Weighted clusters for the mixed-spin (1, 1/2) Heisenberg model on a modulated triangular lattice, J = (1, 0.6, 0.5, 0.8)

Spins 1 (A sites) and 1/2 (B and C sites) sit on an infinite triangular lattice with a periodic pattern of couplings. Its 2D cell has four sites (A1, A2, B, C), and B(−1,1) is B shifted by (−1,1) cells. Each cell's twelve bonds form four symmetry classes:
class 1, J₁ = 1: A1–B, A1–B(−1,1), A2–B, A2–B(0,1) (making a connected net)
class 2, J₂ = 0.6: A1–A2, A1–A2(−1,0) (making chains)
class 3, J₃ = 0.5: B–C, B–C(1,0) (making chains)
class 4, J₄ = 0.8: A1–C, A1–C(0,1), A2–C(1,0), A2–C(0,1) (making a connected net)
H = Σ J Sᵢ·Sⱼ counts each bond once, with ħ = 1. Bound the ground-state energy per site, e.

Bounds are rounded outwards (lower ones down, upper ones up). Unless stated otherwise, gaps and percentages come from the printed numbers.

Let c₁, c₂, c₃, c₄ be the means of ⟨S·S⟩ over each class. Then e = c₁ + 0.3 c₂ + 0.25 c₃ + 0.8 c₄. Adding angular momenta shows 4c₁ ≥ −5/2 on a four-arm star (B, A1, A2, A2(0,−1), A1(1,−1)), 4c₄ ≥ −5/2 on a four-arm star (C, A1, A1(0,−1), A2(−1,0), A2(0,−1)), 4c₁ + 2c₃ ≥ −3 on a six-arm star (B, C, C(1,0), A1, A2, A2(0,−1), A1(1,−1)) and c₂ + 2c₄ ≥ −2 on a triangle (C, A1, A2(−1,0)). Multiplying by 0.125, 0.05, 0.125 and 0.3 and summing gives e ≥ −1.4125.

Any state bounds e from above. These repeat a unit along the given cell vectors, perhaps with commuting or disjoint gates on top, so that interval arithmetic can evaluate them on the infinite lattice.
optimized unit | repeated by | e ≤
16 unentangled spins | (2,0) (1,−2) | −0.6363
16 spins with 48 commuting gates exp(−iθSᶻSᶻ), one a bond, in local axes | (2,0) (1,−2) | −0.7970
one 12-site cluster | (1,1) (1,−2) | −0.7724
one 12-site and one 4-site cluster joined by three 3-site gates | (2,0) (1,−2) | −0.8084

For Anderson's cluster bound, spread one cell's total couplings, 4 for c₁, 1.2 for c₂, 1 for c₃ and 3.2 for c₄, over the matching terms in a cluster, to make an operator W. Averaged over its symmetry copies, ⟨W⟩ = 4e in the ground state, so e ≥ λ/4 for its lowest eigenvalue λ. The weights can be tuned, and other terms added with weights that cancel over equivalent places, since neither changes that average. These are six of 50 clusters tried with tuned weights, each the best trade-off of bound and simplicity in its size range, except V, picked as a weaker contrast:
I, a class-1 bond with four of its eight neighbours: A1, B, A2, C, C(0,1), B(−1,1)
II, A1 with its six neighbours: A1, A2, A2(−1,0), B, B(−1,1), C, C(0,1)
III, a triangle with five of its nine neighbours: A1, B, C, A2(−1,0), A2, B(−1,1), C(0,1), A2(0,−1)
IV, a triangle with seven of its nine neighbours: A1, B, C, A2(−1,0), A2, B(−1,1), C(0,1), A2(0,−1), B(−1,0), A1(1,−1)
V, C with its six neighbours and four further sites: C, B, B(−1,0), A1, A1(0,−1), A2(−1,0), A2(0,−1), B(0,−1), B(−1,1), C(1,0), C(−1,0)
VI, a class-3 bond with its eight neighbours and two further sites: B, C, B(−1,0), C(1,0), A1, A2(0,−1), A1(0,−1), A2(−1,0), A2, A1(1,−1), C(0,1), C(1,−1)

The table has certified lower bounds on e, with the number of free weights in brackets. The gap is from a row's best bound to the best trial state's energy, relative to that energy's magnitude, 0.8084.
cluster | sites | bonds by class | equal weights | tuned weights | added pair terms | added four-site terms | gap | seconds
I | 6 | 3+1+2+3 | −1.2242 | −1.1292 (5) | −1.1292 (6) | −1.1116 (13) | 38% | 0.1
II | 7 | 4+2+2+4 | −1.1153 | −1.0664 (2) | none free | −1.0664 (3) | 32% | 0.2
III | 8 | 5+2+2+5 | −1.0705 | −0.9984 (10) | −0.9983 (14) | −0.9981 (64) | 23% | 0.8
IV | 10 | 7+3+3+5 | −1.1101 | −0.9521 (14) | −0.9441 (29) | not run | 17% | 4
V | 11 | 8+2+4+4 | −1.1151 | −1.0317 (2) | none free | none free | 28% | 0.6
VI | 12 | 6+4+3+10 | −1.1174 | −0.9196 (9) | −0.9124 (19) | not run | 13% | 21
On VI, tuned weights close 64% of the gap from −1.1174 and added pair terms 2.3%. The 10 sites of IV beat the 11 of V by 0.0876.

Number the sites of VI from 1 to 12. Each row's terms share its weight evenly.
for | terms | equal weight | mean in a ground state of that W | tuned weight
c₁ | 1–5, 1–6 | 4/3 | −0.467 | 2.06
c₁ | 1–9, 1–10 | 4/3 | −0.498 | 1.89
c₁ | 3–7, 3–8 | 4/3 | −0.722 | 0.05
c₂ | 5–8, 6–7 | 0.6 | −1.294 | 0.47
c₂ | 5–9, 6–10 | 0.6 | 0.064 | 0.73
c₃ | 1–2 | 1/3 | −0.083 | 0.5
c₃ | 1–4 | 1/3 | 0.141 | 0.35
c₃ | 2–3 | 1/3 | 0.001 | 0.15
c₄ | 2–5, 2–6 | 0.64 | −0.331 | 1.47
c₄ | 2–7, 2–8 | 0.64 | −0.153 | 1.18
c₄ | 4–9, 4–10 | 0.64 | −0.712 | 0.18
c₄ | 5–11, 6–12 | 0.64 | −0.365 | 0.21
c₄ | 9–11, 10–12 | 0.64 | −0.787 | 0.16
Equal weights let c₄ be −0.787 on 9–11 but −0.153 on the equivalent 2–7. Tuning gives these two terms the weights 0.080 and 0.59, and both means become −0.383 in a mixture of the tuned W's lowest states. For total Sᶻ = 0, 1, 2, 3, 4, W's lowest levels are −3.6787, −3.6787, −3.6550, −3.5616, −3.4633, and no other sector goes below the least of them. With these rounded weights, interval Cholesky factorization proves W ≥ −3.6788, so e ≥ −0.9197. The table's −0.9196 comes from a separate certificate, with the weights tuned to seven decimals.

That optimum still tells apart operators that the lattice makes equivalent. Added terms equalize the sets (a), (b) and (c) in turn, each the best of up to four tried, using four of the ten further free weights.
set | added terms | mean just before its turn | weight
(a) | (S·S)² on 5–8, 6–7 | 1.431 | 0.14
(a) | (S·S)² on 5–9, 6–10 | 1.259 | −0.14
(b) | S·S on 5–6 | 0.690 | −0.08
(b) | S·S on 7–8 | 0.755 | 0
(b) | S·S on 9–10 | 0.786 | 0.08
(c) | S·S on 2–11, 2–12 | −0.012 | 0.11
(c) | S·S on 4–11, 4–12 | −0.112 | −0.11
The 13 earlier weights are now 2.05, 1.88, 0.07, 0.55, 0.65, 0.46, 0.39, 0.15, 1.4, 1.18, 0.12, 0.33, 0.17. With this rounding, W ≥ −3.6600, so e ≥ −0.9150, a gain of 0.0047. With unrounded weights, the three steps bring 51%, 20% and 29% of the gain. The table's −0.9124 comes from a separate certificate, with all 19 free weights tuned to seven decimals.

The best lower bound is the table's entry for VI with added pair terms, whose certificate isn't printed. So −0.9124 ≤ e ≤ −0.8084, which is 0.1721 to 0.2761 below the unentangled state's −0.6363. Diagonalizing 12 sites with periods (1,1) (1,−2) gives an uncertified −0.9009.
uncertified mean | optimum of cluster VI | best trial state | difference × coefficient in e
c₁ | −0.3970 | −0.4414 | −0.0444
c₂ | −0.6351 | −0.1532 | 0.1446
c₃ | −0.0370 | 0.0061 | 0.0108
c₄ | −0.3943 | −0.4032 | −0.0071
The last column adds up to 0.1039, which differs from cluster VI's gap of 0.1040 owing to rounding.

Retuning cluster IV, without added terms, at other values of J₄ gives these bounds, beside its uncertified means:
J₄ | e ≥ | c₁ | c₂ | c₃ | c₄
0.2 | −0.7354 | −0.29 | −1.10 | −0.29 | −0.20
0.4 | −0.7891 | −0.34 | −0.91 | −0.17 | −0.33
0.6 | −0.8637 | −0.38 | −0.72 | −0.08 | −0.41
1 | −1.0492 | −0.43 | −0.39 | 0.01 | −0.50
1.2 | −1.1521 | −0.45 | −0.26 | 0.03 | −0.52
1.6 | −1.3701 | −0.49 | 0.04 | 0.09 | −0.57
Used as a trial state at another J₄, the original ground state has energy e + (c₄)(J₄ − 0.8), which can't be below that row's bound. Since e ≤ −0.8084, J₄ = 1.6 gives c₄ ≥ (−1.3701 + 0.8084)/0.8 ≥ −0.703 and J₄ = 0.2 gives c₄ ≤ (−0.7354 + 0.8084)/(−0.6) ≤ −0.121.